Two electrons in a harmonic trap with a dimple, in one dimension

Two electrons (ħ = m = 1) move in the continuum on the whole line, in the potential v(x) = 0.125x² − 2 exp(−x²/0.25). They have the softened Coulomb repulsion w(r) = 2/√(r² + 0.0625). E is the lowest singlet, and E′ the lowest triplet.

Bounds, including those on v, orbital energies and Onsager's cost, are rounded outwards (lower ones down, upper ones up). Gaps come from the printed numbers.

Cutting the line at ±7 with Neumann conditions can only lower E, and v ≥ 6.124 outside. With one or two electrons out there, their repulsion dropped and the rest bounded as below, the energy is at least −0.661 + 6.124 = 5.463 or 2 × 6.124 = 12.248. So a lower bound for |x| < 7 holds on the whole line, up to 5.463.

Inside the cuts, orbitals 1 to 6 have energies of at least −0.661, 0.655, 1.064, 1.647, 2.117, 2.652. Dropping w gives E ≥ −2 × 0.661 = −1.322.

Onsager: w is positive definite, so the two electrons with countercharges 0.5 and 0.5 at −1 and 1 have energy ≥ 0, self-terms included. In place of their repulsion, v gains 0.5w(|x + 1|) + 0.5w(|x − 1|), at a cost of ½(2 + 0.5² + 0.5²)w(0) + 0.25w(2) ≤ 10.249. The new levels inside the cuts give E ≥ 2 × 1.718 − 10.249 = −6.813, worse than dropping w.

A preliminary trial state gives E ≤ 1.13. Bazley's inequality w ≥ P[P(w + c)⁻¹P]⁻¹P − c holds for any projection P and shift c > 0. If P keeps the orbital products with energy under the cutoff 1.13 + c, all others stay at or above 1.13, and a finite matrix gives the bound. For the orbitals (1,1) alone, ⟨w⟩ ≈ 3.946 would become 1/0.31524 − 0.3 ≈ 2.872 at c = 0.3. The cutoff 1.43 keeps five singlets and gives 1.108. The best trial state's main configurations in the first eight orbitals have these uncertified weights.
orbitals | energy | in that matrix's lowest state | in the best trial state
(1,3) | −0.661 + 1.064 = 0.403 | 0.5496 | 0.5826
(1,1) | −2 × 0.661 = −1.322 | 0.3764 | 0.3268
(2,2) | 2 × 0.655 = 1.310 | 0.0740 | 0.0834
(1,5) | −0.661 + 2.117 = 1.456 | left out | 0.0039
(2,4) | 0.655 + 1.647 = 2.302 | left out | 0.0021
(2,6) | 0.655 + 2.652 = 3.307 | left out | 0.0004
all others | – | under 0.0005 | 0.0008

Rayleigh–Ritz with walls at ±7 gives upper bounds, and gaps are relative to w's effect, 2.45.
c | cutoff | Neumann states | lower | upper | gap | time
0.3 | 1.43 | 5 | 1.108 | 1.146 | 1.6% | 40 ms
2 | 3.13 | 14 | 1.118 | 1.130 | 0.49% | 40 ms
5 | 6.13 | 44 | 1.1215 | 1.1257 | 0.17% | 40 ms
10 | 11.13 | 125 | 1.1226 | 1.1241 | 0.061% | 60 ms
30 | 31.13 | 454 | 1.12316 | 1.12331 | 0.0061% | 0.29 s
At the fixed cutoff 11.13, c = 0.5 gives 1.11905, c = 5 gives 1.12182, c = 10 gives 1.12264 and c = 11 gives only the omitted states' 11.13 − 11 = 0.13. Altogether 1.12316 ≤ E ≤ 1.12331.

The same method encloses the other state.
state | bound without w (inside the cuts) | main orbitals and weight | lower | upper | minus E
lowest triplet | −0.006 | (1,2), 83% | 1.186372 | 1.186431 | [0.063062, 0.063271]

Other repulsions give:
w | E | E′ − E
0.2/√(r² + 0.0625) | [−0.93819, −0.93811] | [1.07538, 1.07548]
0.5/√(r² + 0.0625) | [−0.41500, −0.41466] | [0.75410, 0.75447]
1/√(r² + 0.0625) | [0.29094, 0.29150] | [0.35783, 0.35845]
3/√(r² + 0.0625) | [1.63043, 1.63046] | [0.01351, 0.01359]